Stability against breakup of a biexciton with hole masses 5 and 1 and electron mass 1

Four point charges move in continuous three-dimensional space, with H = Σ pᵢ²/2mᵢ + Σᵢ<ⱼ qᵢqⱼ/rᵢⱼ and ħ = 1. Particles 1 to 4 have charges +1, +1, −1, −1 and masses 5, 1, 1, 1. E is the bottom of the spectrum, at zero total momentum, with identical particles symmetric in space. Labels such as 13 name groups of particles. Is there a bound state, and by how much?

All bounds are rounded outwards (lower ones down, upper ones up), with T and the required −V rounded up. Percentages come from the printed numbers and, except the first trial function's, are rounded down.

By the HVZ theorem the continuum starts at the lowest breakup into two fragments. A trial energy proves binding only against lower bounds on those. A fragment with no attraction counts as 0, and a pair with attraction −g/r and ν = 1/mᵢ + 1/mⱼ has −g²/(2ν). Triples are bounded below by a verified local energy (Barta) or by their pairs. Upper bounds come from Gaussians or from their own breakups. Rounded outwards:
13, 14: g = 1, ν = 1.2, energy [−0.41667, −0.41666]
23, 24: g = 1, ν = 2, energy −0.25
123, 124: [−0.41761, −0.41666], not shown to be below its pair 13
134: [−0.43894, −0.43649], at least 4.7% below its pair 13
234: [−0.26380, −0.26200], at least 4.8% below its pair 23

The breakups, up to symmetry, are:
fragments | their charges | energy
13 + 24 | 0, 0 | [−0.66667, −0.66666]
134 + 2 | −1, +1 | [−0.43894, −0.43649]
123 + 4 | +1, −1 | [−0.41761, −0.41666]
234 + 1 | −1, +1 | [−0.26380, −0.26200]
12 + 34 | +2, −2 | 0
The lowest is 13 + 24.

A first trial function is exp(−Σ aᵢⱼrᵢⱼ²), with a₁₃ = a₁₄ = 0.088, a₂₃ = a₂₄ = 0.029 and the rest zero. Its kinetic energy is (3/2)Σaν ≈ (3/2)(2 × 0.088 × 1.2 + 2 × 0.029 × 2) ≈ 0.491. Each ⟨1/r⟩ is √(8/(πΩ)), where Ω is the pair's resistance in a network of conductances aᵢⱼ: Ω₁₂ = 22.92, Ω₁₃ = Ω₁₄ = 9.955, Ω₂₃ = Ω₂₄ = 21.51, Ω₃₄ = 17.09. The potential energy is 0.3333 − 2 × 0.5058 − 2 × 0.3441 + 0.3860 ≈ −0.981. The total, about −0.490, is 27% short of −0.66667.

Sums of such Gaussians, symmetrized and with every aᵢⱼ locally optimized as a random search adds terms, under a growing cap on their widths, give in ball arithmetic the upper bounds U. Margins are relative, and rounded down.
Gaussians | U | margin below −0.66667 | seconds
1 | −0.570 | −14.6% | 0.02
3 | −0.652 | −2.21% | 0.07
8 | −0.680 | 1.99% | 0.3
20 | −0.69109 | 3.66% | 1
60 | −0.69319 | 3.97% | 2.7
200 | −0.69336 | 4.00% | 13

U first passes −0.66667 with eight Gaussians. The system is bound, by at least 0.0266. A separate splitting of H into triples gives E ≥ −0.7900, so the binding energy is at most 0.124.

In the last trial state (⟨1/r⟩ is rounded so as to raise the energy, and ⟨r⟩ is uncertified):
pairs | qᵢqⱼ | ⟨1/r⟩ | ⟨r⟩ | ⟨r⟩ of the pair alone
12 | +1 | 0.30121 | 4.30 | –
13, 14 | −1 | 0.59917 | 2.87 | 1.80
23, 24 | −1 | 0.39926 | 3.78 | 3.00
34 | +1 | 0.30895 | 4.31 | –
Its potential energy is thus V ≤ −1.3867, and its kinetic energy is found to be T ≤ 0.38555/m₁ + 0.13266/m₂ + 0.24180/m₃ + 0.24180/m₄. For other masses the same state, best dilated, gives E ≤ −V²/(4T). That proves binding if it's below each breakup whose fragments don't have opposite charges, since a 1/r tail binds any that do. For example:
change | T | E ≤ | those breakups ≥ | verdict
m₁ × 0.8 | 0.71265 | −0.6745 | −0.6500 (13 + 24) | bound
m₁ × 1.25 | 0.67795 | −0.7090 | −0.6811 (13 + 24) | bound
m₂ × 0.8 | 0.72654 | −0.6616 | −0.6389 (13 + 24) | bound
m₂ × 1.25 | 0.66684 | −0.7209 | −0.6945 (13 + 24) | bound
m₃ × 0.8 | 0.75382 | −0.6377 | −0.6389 (14 + 23) | undecided
m₃ × 1.25 | 0.64501 | −0.7453 | −0.7500 (13 + 24) | undecided
m₃ and m₄ × 0.8 | 0.81427 | −0.5903 | −0.5671 (13 + 24) | bound
m₃ and m₄ × 1.25 | 0.59665 | −0.8057 | −0.7778 (13 + 24) | bound
At the original masses it's enough that −V ≥ 1.3598 > √(4 × 0.69337 × 0.66667). The repulsions add up to at most 0.6102 and can only raise thresholds, so they could all be 4.4% stronger.

Suppose that only one level of the trial state's symmetry lay below ρ = −0.66667, which isn't proved. With the state's variance of 0.0102 and ρ − U ≥ 0.0266, Temple's inequality would give E ≥ −0.6933606 − 0.0102/0.0266 ≥ −1.077, no better than −0.7900. A further calculation, which weights the residual by the inverse kinetic energy (Lehmann and Goerisch), would give −0.693769. Without the hypothesis, this shows only that some level lies between that value and ρ.